The mixture A₃B₂C in a one-dimensional trap, with contact forces

Three bosons A of mass 1, two bosons B of mass 4 and one particle C of mass 4 move in ℝ, each with p²/2m + ½mx² (ħ = ω = 1). A pair at distance r has V = 2δ(r) for AA, V = 2δ(r) for AB, V = −2δ(r) for AC, V = δ(r) for BB and V = −4δ(r) for BC. E is the ground-state energy.

Bounds, including those on the pairs' levels, are rounded outwards (lower ones down, upper ones up). The gap and percentages come from the printed numbers.

The total mass is 3 + 8 + 4 = 15. Post's identity makes H − 1/2 a sum of pair terms ½wp² + ½kr² + V, with k = mm′/15 and w = (m + m′)²/(15mm′). For gδ(r) the lowest level is η√(wk), where 2Γ(¾ − η/2)/Γ(¼ − η/2) = −γ and γ = g/(w³k)^¼.
pair | number | k | w | √(wk) | γ | η | level ≥
AA | 3 | 1/15 | 4/15 | 0.1333 | 10.61 | 1.3979 | 0.1863
AB | 6 | 4/15 | 5/12 | 0.33333 | 5.3666 | 1.30844 | 0.4361
AC | 3 | 4/15 | 5/12 | 0.333333 | −5.36656315 | −14.391338 | −4.7972
BB | 1 | 16/15 | 4/15 | 0.53333 | 2.65165 | 1.15839 | 0.6178
BC | 2 | 16/15 | 4/15 | 0.5333333 | −10.60660172 | −56.2477781 | −29.9989
So E ≥ 0.5 + 3 × 0.1863 + 6 × 0.4361 − 3 × 4.7972 + 0.6178 − 2 × 29.9989 = −70.0961.

The internal kinetic energy of A₃ and B₂ can be reshared, since any normalized mix of pᵢ − P/N, pⱼ − P′/N′ and two species' relative momentum is conjugate to r, with P and P′ their total momenta. A share s from N bosons of total mass M gives like pairs w = 4s/M, and n unlike pairs √w = Σ√(s(N − 1)²/Mn) + √((M + M′)²/15MM′n). A gives 0.018 (was 1/5) to AA, 0.039 (was 8/15) to AB and 0.943 (was 4/15) to AC; B gives 0.001 (was 1/5) to AB, 0.001 (was 8/15) to BB and 0.998 (was 4/15) to BC (0.14 s to optimize).
pair | w, rounded down | √(wk) | γ | η | level ≥
AA | 0.018 × 4/3 ≥ 0.024000 | 0.04000 | 64.55 | 1.4826 | 0.0593
AB | [√(0.039 × 2/9) + √(0.001 × 1/48) + √(121/2160)]² ≥ 0.11178 | 0.17265 | 14.397 | 1.42384 | 0.2458
AC | [√(0.943 × 4/9) + √(49/540)]² ≥ 0.89987 | 0.489863 | −3.012333 | −4.510059 | −2.2094
BB | 0.001 × 1/2 ≥ 0.00050000 | 0.02309 | 294.3 | 1.4962 | 0.0345
BC | [√(0.998 × 1/16) + √(3/20)]² ≥ 0.40583 | 0.65794 | −7.7409578 | −29.95704 | −19.7100
Now E ≥ 0.5 + 3 × 0.0593 + 6 × 0.2458 − 3 × 2.2094 + 0.0345 − 2 × 19.7100 = −43.8610.

From above take exp(−½Σar²), with a = −0.064 for AA, 0.16 for AB, 0.18 for AC, 16 for BB and 63 for BC. A pair has ⟨r²⟩ = (1/2)R and ⟨δ⟩ = 1/√(πR), where R is its resistance in a network of conductances a. Modes within A have stiffness −3 × 0.064 + 2 × 0.16 + 1 × 0.18 = 0.308 and within B have stiffness 3 × 0.16 + 2 × 16 + 1 × 63 = 95.48. Energies are rounded up.
pair | R | (1/4)a(1/m + 1/m′) | (1/4)kR | ⟨V⟩ | all such pairs
AA | 2/0.308 ≈ 6.4935 | −0.0320 | 0.1083 | 0.4429 | 1.5576
AB | (2/3)/0.308 + (1/2)/95.48 + 1/1.4977 ≈ 2.8374 | 0.0500 | 0.1892 | 0.6699 | 5.4546
AC | (2/3)/0.308 + 1/1.493 ≈ 2.834 | 0.0563 | 0.1890 | −0.6702 | −1.2747
BB | 2/95.48 ≈ 0.020947 | 2.0000 | 0.0056 | 3.8983 | 5.9039
BC | (1/2)/95.48 + 1/126.346 ≈ 0.0131515 | 7.8750 | 0.0036 | −19.6787 | −23.6002
With the centre of mass, E ≤ −11.4588.

So −43.8610 ≤ E ≤ −11.4588. The gap 32.4022 is 64% of the trial state's Σ|⟨V⟩| = 50.6, and resharing closed 45% of Post's. Gaussians of the unrounded widths overshoot the reshared levels by totals of 1.4785 for AA, 3.7389 for AB, 5.4227 for AC, 3.8754 for BB and 15.4988 for BC, leaving 2.3879 for the trial state's extra kinetic energy and rounding. Attraction wins, as E is below the free 3. Without the trap this state has internal energy −13.998 or less, so some of the atoms bind by themselves.

Changing only AB gives:
V for AB | A's share to AB | Post | reshared | upper
−2δ(r) | 0.679 | −101.496 | −80.142 | −33.709
δ(r) | 0.031 | −70.391 | −43.932 | −13.692
4δ(r) | 0.043 | −69.915 | −43.822 | −7.891